Exactly solvable pieces for the spin-1 Heisenberg model on the triangle-decorated simple cubic lattice, J = (1, 1)

Spins 1 sit on the infinite simple cubic lattice with an extra site joined to both ends of every bond. Its 3D cell has four sites (A, B1 to B3), and A(1,0,0) is A shifted by (1,0,0) cells. Each cell's nine bonds form two symmetry classes:
class 1, J₁ = 1: A–A(1,0,0), A–A(0,1,0), A–A(0,0,1) (original bonds, making a connected net)
class 2, J₂ = 1: A–B1, A–B1(0,1,0), A–B2, A–B2(0,0,1), A–B3, A–B3(−1,0,0) (making a connected net)
H = Σ J Sᵢ·Sⱼ counts each bond once, with ħ = 1. Bound the ground-state energy per site, e.

Decimal bounds are rounded outwards (lower ones down, upper ones up). Gaps and percentages come from the printed numbers.

Let cₖ be the mean of ⟨S·S⟩ over class k. The classes have 3/4 and 3/2 bonds per site, so e = (3/4)c₁ + (3/2)c₂. An operator inequality on a small piece, averaged over its symmetry copies, constrains c₁ and c₂ in any state. Minimizing e under such constraints gives a lower bound. A piece's sites are numbered as listed, and a sum of spins shares its letter with its quantum number.

Single bonds allow −2 ≤ c₁, c₂ ≤ 1, so e ≥ −9/2, with the optimum c = (−2, −2).

Stars.
(a) On the six-arm star {A, B1, B2, B3, B1(0,1,0), B2(0,0,1), B3(−1,0,0)}, K = S₂+…+S₇ and T = S₁+K give S₁·K = (1/2)T(T+1) − (1/2)K(K+1) − 1, with minimum −7 at (K, T) = (6, 5) (next −6 at (5, 4), then −5 at (4, 3)). Its six bonds of class 2 give 6c₂ ≥ −7, which the last optimum's −12 violates.
(b) On the twelve-arm star {A, B1, B2, B3, A(1,0,0), A(−1,0,0), A(0,1,0), A(0,−1,0), A(0,0,1), A(0,0,−1), B1(0,1,0), B2(0,0,1), B3(−1,0,0)}, K = S₂+…+S₁₃ and T = S₁+K give S₁·K = (1/2)T(T+1) − (1/2)K(K+1) − 1, with minimum −13 at (K, T) = (12, 11) (next −12 at (11, 10), then −11 at (10, 9)). Its six class-1 and six class-2 bonds give 6c₁ + 6c₂ ≥ −13, which the last optimum's −24 violates.
By (a) and (b), e = (1/8)(6c₂) + (1/8)(6c₁ + 6c₂) ≥ −7/8 − 13/8 = −5/2, now at c = (−1, −7/6).

Simplices.
(c) On the triangle {A, B1, A(0,−1,0)}, T = S₁+S₂+S₃ gives S₁·S₂ + S₁·S₃ + S₂·S₃ = (1/2)T(T+1) − 3, with minimum −3 at T = 0 (next −2 at 1, then 0 at 2). Its bonds 1–3 (class 1) and 1–2, 2–3 (class 2) give c₁ + 2c₂ ≥ −3, which the last optimum's −10/3 violates.
By (c), e = (3/4)(c₁ + 2c₂) ≥ −9/4, now at c = (−7/6, −11/12).

Complete multipartite pieces.
(d) On the square {A, A(1,1,0), A(1,0,0), A(0,1,0)} (opposite corners first), K = S₁+S₂, L = S₃+S₄ and T = K+L give K·L = (1/2)T(T+1) − (1/2)L(L+1) − (1/2)K(K+1), with minimum −6 at (K, L, T) = (2, 2, 0) (next −5 at (2, 2, 1)). Its four bonds of class 1 give 4c₁ ≥ −6, which the last optimum's −14/3 satisfies.
They gain nothing, as c = (−7/6, −11/12) still satisfies the one inequality kept for these pieces.

Pieces with weighted inner bonds.
(e) On the bow tie {A, B1, A(0,−1,0), B2, A(0,0,−1)}, K = S₂+S₃, L = S₄+S₅, M = K+L and T = S₁+M give S₁·M + S₄·S₅ + S₂·S₃ = (1/2)T(T+1) − (1/2)M(M+1) + (1/2)L(L+1) + (1/2)K(K+1) − 5, with minimum −5 at (K, L, M, T) = (0, 1, 1, 0) and (1, 1, 2, 1) (next −4), up to swapping like groups of sites. Its bonds 1–3, 1–5 (class 1) and 1–2, 1–4, 2–3, 4–5 (class 2) give 2c₁ + 4c₂ ≥ −5, which the last optimum's −6 violates.
By (e), e = (3/8)(2c₁ + 4c₂) ≥ −15/8, now at c = (−1/2, −1).

Trial states give upper bounds.
Point the spins in a plane, with A at 0°, B1 at 120°, B2 at 120°, B3 at 120°, and turn them by 240°, 120° and 120° per cell along the three axes. Then c₁ = cos 120° and c₂ = cos 120°, so e ≤ −9/8 = −1.125.
Put B1, B2 and B3 down and A up in every cell. Then 0 of 3 and 6 of 6 bonds are antiparallel, so c = (1, −1) and e ≤ −3/4 = −0.75.
On each antiparallel bond, with i up and j down, now apply exp(−2iθ SˣᵢSʸⱼ), and write s = sin θ, u = cos θ. These gates commute, and a partner of spin S shortens a site's mean spin by u^(2S). Summing 2S over a site's partners gives m = 12 (A) and 4 (B1, B2, B3). With g = uᵐ⁻¹, a gated bond's ⟨S·S⟩ is multiplied by gᵢgⱼ + s(gᵢ + gⱼ), and any other's by u^(2S) for each partner that its ends don't share:
  c₁ = u²⁰
  c₂ = −u¹⁴ − su³ − su¹¹
At s = 0.24, c ≈ (0.5525, −1.0529) and e ≤ −1.1649.
Or isolate the three-arm star {A, B1, B2, B3}, repeated in every cell. Rotation-averaged ground states make all other bonds vanish. On {A, B1, B2, B3}, K = S₂+S₃+S₄ and T = S₁+K give S₁·K = (1/2)T(T+1) − (1/2)K(K+1) − 1, with minimum −4 at (K, T) = (3, 2). So e ≤ (−4)/4 = −1.

Each row keeps the pieces above it, except in the last column. Gaps run from the exact fractions above to the −1.1649 of the gated state, relative to its magnitude.
pieces added | inequalities kept for these pieces (the strongest for each left side) | e ≥ | gap | e ≥ from these and single bonds
single bonds | 4 | −4.5000 | 286% | −4.5000
stars | 7 | −2.5000 | 115% | −2.5000
simplices | 1 | −2.2500 | 93% | −2.2500
complete multipartite pieces | 1 | −2.2500 | 93% | −4.1250
pieces with weighted inner bonds | 22 | −1.8750 | 61% | −1.8750
The last column also rests on:
  for complete multipartite pieces, e = (3/2)c₂ + (3/16)(4c₁) ≥ −3 − 9/8 = −33/8
Of the inequalities kept in all rows together, 26 aren't printed above, as no bound in the table needs them.

So −1.8750 ≤ e ≤ −1.1649. With e ≤ −1.1649, the inequalities above force −1.500 ≤ c₁ ≤ 0.781; −1.167 ≤ c₂ ≤ −0.026.

Varying J₂ alone also uses:
  6c₁ ≥ −7, from equal weights on the six-arm star {A, A(1,0,0), A(−1,0,0), A(0,1,0), A(0,−1,0), A(0,0,1), A(0,0,−1)}
  4c₁ + 6c₂ ≥ −8, from weights 2 (1–2, 1–3, 1–4, 1–5) and 1 (2–3, 4–5) on the bow tie {A, B1, A(0,−1,0), B2, A(0,0,−1)}
The bound is then a broken line:
J₂ | optimal c | e ≥
0 to 3/4 | (−7/6, −5/9) | −7/8 − (5/6)J₂
3/4 to 1 | (−1/2, −1) | −3/8 − (3/2)J₂
1 to 2 | (−1/6, −7/6) | −1/8 − (7/4)J₂